Ground-state bootstrap of three planar rotors with ferromagnetic coupling

The angles φⱼ have period 2π, and nⱼ = −i ∂/∂φⱼ has no cut-off. H = n₁² + n₂² + n₃² + V, with
  V = −cos φ₁ − cos φ₂ − cos φ₃ − 3 cos(φ₁ − φ₂) − 3 cos(φ₂ − φ₃).
Bound the ground energy E₀ on both sides.

Bounds, including derived ones, are rounded outwards (lower ones down, upper ones up). Gaps and growth factors come from the printed numbers.

The ground state is invariant under (φ₁, φ₂, φ₃) → (−φ₁, −φ₂, −φ₃) and (φ₁, φ₃) → (φ₃, φ₁). For an angle θ, write i[H, θ] = 2κm with [θ, m] = i, and V′ = i[m, V]. The stationarity of m sin tθ is the recursion 2κt⟨m cos tθ m⟩ = ⟨V′ sin tθ⟩ − ½κt³⟨cos tθ⟩. For instance, at t = 1:
  θ = φ₁: κ = 1, m = n₁, V′ = sin φ₁ + 3 sin(φ₁ − φ₂)
    ⟨m cos θ m⟩ = 0.25 − 0.25⟨cos φ₁⟩ + 0.75⟨cos φ₂⟩ − 0.25⟨cos 2φ₁⟩ − 0.75⟨cos(2φ₁ − φ₂)⟩
  θ = φ₁ − φ₂: κ = 2, m = 0.5n₁ − 0.5n₂, V′ = 0.5 sin φ₁ − 0.5 sin φ₂ + 3 sin(φ₁ − φ₂) − 1.5 sin(φ₂ − φ₃)
    ⟨m cos θ m⟩ = (6 + ⟨cos φ₁⟩ + ⟨cos φ₂⟩ + 3⟨cos(φ₁ − φ₃)⟩ − 4⟨cos(φ₁ − φ₂)⟩ − ⟨cos(2φ₁ − φ₂)⟩ − ⟨cos(φ₁ − 2φ₂)⟩ − 6⟨cos(2φ₁ − 2φ₂)⟩ − 3⟨cos(φ₁ − 2φ₂ + φ₃)⟩)/16
  θ = φ₂: κ = 1, m = n₂, V′ = sin φ₂ − 3 sin(φ₁ − φ₂) + 3 sin(φ₂ − φ₃)
    ⟨m cos θ m⟩ = 0.25 + 0.75⟨cos φ₁⟩ − 0.25⟨cos φ₂⟩ + 0.75⟨cos φ₃⟩ − 0.25⟨cos 2φ₂⟩ − 0.75⟨cos(φ₁ − 2φ₂)⟩ − 0.75⟨cos(2φ₂ − φ₃)⟩

For a real periodic F, H is the local energy ε = (H exp F)/exp F plus a positive form in the operators ∂ⱼ − ∂ⱼF. Take
  F = 0.6 cos φ₁ + 0.6 cos φ₂ + 0.6 cos φ₃ + 0.5 cos(φ₁ − φ₂) + 0.5 cos(φ₂ − φ₃)
  ∂₁F = −0.6 sin φ₁ − 0.5 sin(φ₁ − φ₂)
  ∂₂F = −0.6 sin φ₂ + 0.5 sin(φ₁ − φ₂) − 0.5 sin(φ₂ − φ₃)
  ∂₃F = −0.6 sin φ₃ + 0.5 sin(φ₂ − φ₃)
  ε = −1.04 − 0.7 cos φ₁ − cos φ₂ − 0.7 cos φ₃ + 0.18 cos 2φ₁ − 0.25 cos(φ₁ − φ₃) − 2 cos(φ₁ − φ₂) + 0.18 cos 2φ₂ − 2 cos(φ₂ − φ₃) + 0.18 cos 2φ₃ + 0.3 cos(2φ₁ − φ₂) + 0.3 cos(φ₁ − 2φ₂) + 0.3 cos(2φ₂ − φ₃) + 0.3 cos(φ₂ − 2φ₃) + 0.25 cos(2φ₁ − 2φ₂) + 0.25 cos(φ₁ − 2φ₂ + φ₃) + 0.25 cos(2φ₂ − 2φ₃)
A sum of squares proves ε ≥ −5.52, so E₀ ≥ −5.52.

At level L, an operator O combines products of up to L of V's exponentials, and of up to L − 1 with one nⱼ. Every state has ⟨O†O⟩ ≥ 0, and the ground state is stationary and has ⟨O†[H, O]⟩ ≥ 0 too. The least and greatest ⟨H⟩ that they allow bound E₀, by exactly checked semidefinite duals. The gap is from the lower bound to the best trial energy, relative to the zero-point energy, E₀ − min V ≈ 4.07.

L | operators | lower, from ⟨O†O⟩ alone | lower | upper | gap | seconds
1 | 14 | −5.33 | −5.25 | none | 0.079 | 0.1
2 | 78 | −4.954 | −4.9331 | −3.91 | 0.0013 | 3

Trial states give E₀ ≤ −4.65 (a product state) and E₀ ≤ −4.9277 (all |nⱼ| ≤ 9). With constraints left out at level 2:

restriction | lower | distance from the best trial energy grows by
no exponential multiplies an nⱼ | −5.003 | ×14
only multiples of one term's angle | −4.9374 | ×1.8
⟨O†[H, O]⟩ ≥ 0 only at level 1, stationarity kept | −4.952 | ×4.5
no product of two exponentials | −4.958 | ×5.6
no new operator uses φ₂ | −4.9375 | ×1.8

The constraints bound other means too. The last two columns are uncertified.

mean of | certified at level 2, with ⟨H⟩ ≤ the trial energy | an optimum of ⟨O†O⟩ ≥ 0 at level 1 | product state
cos(φ₁ − φ₂) | [0.7415, 0.7455] | 0.75 | 0.69
cos φ₁ | [0.7690, 0.7750] | 0.75 | 0.81
cos φ₂ | [0.7992, 0.8044] | 0.79 | 0.85
n₁² | [0.559, 0.575] | 0.44 | 0.60
n₁n₂ | [−0.2192, −0.2137] | −0.19 | 0 within 10⁻⁴

O = −0.9 sin φ₁ − sin φ₂ − 0.9 sin φ₃ has zero mean, ⟨O[H, O]⟩ ≤ 1.814 and ⟨O²⟩ ≥ 1.306, so E₁ − E₀ ≤ 1.389 (diagonalization gives 1.250). Second-order perturbation theory gives −6.00, which is provably too low. The harmonic approximation min V + ½Σω, with min V ≈ −9 and ω ≈ 1.41, 2.83, 4.47, gives −4.645, which is provably too high.